Testing the largest local energy for a well between two plateaus

(a) A particle on the line has H = −d²/dx² + V with V = 4 tanh³x + 8 tanh²x (ħ²/2m = 1). E₀ is its lowest energy. Put t = tanh x ∈ (−1, 1), so that t′ = 1 − t² and V = 4t³ + 8t², which tends to 4 on the left and 12 on the right. Let φ > 0 have −φ′/φ = W, where W = −3t − 1. Prove or refute the claim E₀ ≤ sup Hφ/φ.
(b) A particle on the line has H = −d²/dx² + V with V = 4 tanh³x + 12 tanh²x (ħ²/2m = 1). Put t = tanh x ∈ (−1, 1), so that t′ = 1 − t² and V = 4t³ + 12t², which tends to 8 on the left and 16 on the right. Let φ > 0 have −φ′/φ = W, where W = −4t − 3/2. The rest is as in (a).
(c) A particle on the line has H = −d²/dx² + V with V = 4 tanh³x + 20 tanh²x (ħ²/2m = 1). Put t = tanh x ∈ (−1, 1), so that t′ = 1 − t² and V = 4t³ + 20t², which tends to 16 on the left and 24 on the right. Let φ > 0 have −φ′/φ = W, where W = −4t − 1/2. The rest is as in (a).

Bounds are rounded outwards (lower ones down, upper ones up). Gaps and percentages come from the rounded numbers as printed.

(a) The local energy is U = Hφ/φ = V + W′ − W². Here
  W′ = 3t² − 3 and W² = 9t² + 6t + 1
  U = 4t³ + 2t² − 6t − 4
  1/8 − U = −4t³ − 2t² + 6t + 33/8 = (t + 9/10)²(176/35 − 4t) + (6/35)(t + 11/20)² ≥ 0
so sup U ≤ 1/8 < 0.13. That would bound E₀ if φ were a trial state, but it is not normalizable.

The other half of Barta's inequality, E₀ ≥ inf U, holds for any other W too, and needs no decay. With W = at, U = 4t³ + (−a² − a + 8)t² + a, and inf U is largest near a = 1.56. For W = 3t/2,
  W′ = 3/2 − 3t²/2 and W² = 9t²/4
  U = 4t³ + 17t²/4 + 3/2
  U − 3/2 = 4t³ + 17t²/4 = t²(4t + 17/4) ≥ 0
so E₀ ≥ 3/2 = 1.5. That exceeds 1/8, so the claim is false.

Upper bound. Take ψ = χ = e^(−x/2) sech²x, so that ψ′/χ = −2t − 1/2. Averaging over the normalized χ², (n + 4)⟨tⁿ⁺¹⟩ = n⟨tⁿ⁻¹⟩ − ⟨tⁿ⟩, so ⟨t⟩ = −1/4, ⟨t²⟩ = 1/4 and ⟨t³⟩ = −1/8. Then
  kinetic = ⟨4t² + 2t + 1/4⟩ = 1 − 1/2 + 1/4 = 3/4
  potential = ⟨4t³ + 8t²⟩ = −1/2 + 2 = 3/2
and E₀ ≤ 3/4 + 3/2 = 9/4 = 2.25.

So 1.50 ≤ E₀ ≤ 2.25, a gap of 42% of the binding energy (1.79 below the continuum at 4). Numerically (uncertified) E₀ ≈ 2.213. On the same scale the lower bound misses it by 40%, and the upper by 2.1%.

(b) Here
  W′ = 4t² − 4 and W² = 16t² + 12t + 9/4
  U = 4t³ − 12t − 25/4
  7/4 − U = −4t³ + 12t + 8 = (t + 1)²(8 − 4t) ≥ 0
so sup U ≤ 7/4 = 1.75. That would bound E₀ if φ were a trial state, but it is not normalizable.

With W = at, U = 4t³ + (−a² − a + 12)t² + a, and inf U is largest near a = 2.37. For W = 7t/3,
  W′ = 7/3 − 7t²/3 and W² = 49t²/9
  U = 4t³ + 38t²/9 + 7/3
  U − 7/3 = 4t³ + 38t²/9 = t²(4t + 38/9) ≥ 0
so E₀ ≥ 7/3 > 2.333. That exceeds 7/4, so the claim is false.

Upper bound. Take ψ = χ = e^(−x/4) sech³x, so that ψ′/χ = −3t − 1/4. Averaging over the normalized χ², (n + 6)⟨tⁿ⁺¹⟩ = n⟨tⁿ⁻¹⟩ − (1/2)⟨tⁿ⟩, so ⟨t⟩ = −1/12, ⟨t²⟩ = 25/168 and ⟨t³⟩ = −27/896. Then
  kinetic = ⟨9t² + 3t/2 + 1/16⟩ = 75/56 − 1/8 + 1/16 = 143/112
  potential = ⟨4t³ + 12t²⟩ = −27/224 + 25/14 = 373/224
and E₀ ≤ 143/112 + 373/224 = 659/224 < 2.942.

So 2.333 ≤ E₀ ≤ 2.942, a gap of 21% of the zero-point energy. Numerically (uncertified) E₀ ≈ 2.9331. On the same scale the lower bound misses it by 20%, and the upper by 0.30%.

(c) Here
  W′ = 4t² − 4 and W² = 16t² + 4t + 1/4
  U = 4t³ + 8t² − 4t − 17/4
  15/4 − U = −4t³ − 8t² + 4t + 8 = (t + 1)(1 − t)(4t + 8) ≥ 0
so sup U ≤ 15/4 = 3.75. That would bound E₀ if φ were a trial state, but it is not normalizable.

With W = kt² + bt + a, U = −k²t⁴ + (−2bk − 2k + 4)t³ + (−2ak − b² − b + 20)t² + (2k − 2ab)t + b − a², and inf U is largest near a = 0.101, b = 3.97 and k = 0.403. For W = 2t²/5 + 99t/25 + 1/10,
  W′ = −4t³/5 − 99t²/25 + 4t/5 + 99/25 and W² = 4t⁴/25 + 396t³/125 + 9851t²/625 + 99t/125 + 1/100
  U = −4t⁴/25 + 4t³/125 + 174t²/625 + t/125 + 79/20
  U − 197/50 = t²(t + 1)(24/125 − 4t/25) + 54t²/625 + (t/125 + 1/100) ≥ 0
so E₀ ≥ 197/50 = 3.94. That exceeds 15/4, so the claim is false.

Upper bound. Take ψ = χ = sech⁴x, so that ψ′/χ = −4t. Averaging over the normalized χ², (n + 8)⟨tⁿ⁺¹⟩ = n⟨tⁿ⁻¹⟩, so ⟨t²⟩ = 1/9 and ⟨t³⟩ = 0. Then
  kinetic = ⟨16t²⟩ = 16/9
  potential = ⟨4t³ + 20t²⟩ = 20/9
and E₀ ≤ 16/9 + 20/9 = 4.

So 3.940 ≤ E₀ ≤ 4.000, a gap of 1.5% of the zero-point energy. Numerically (uncertified) E₀ ≈ 3.9759. On the same scale the lower bound misses it by 0.90%, and the upper by 0.61%.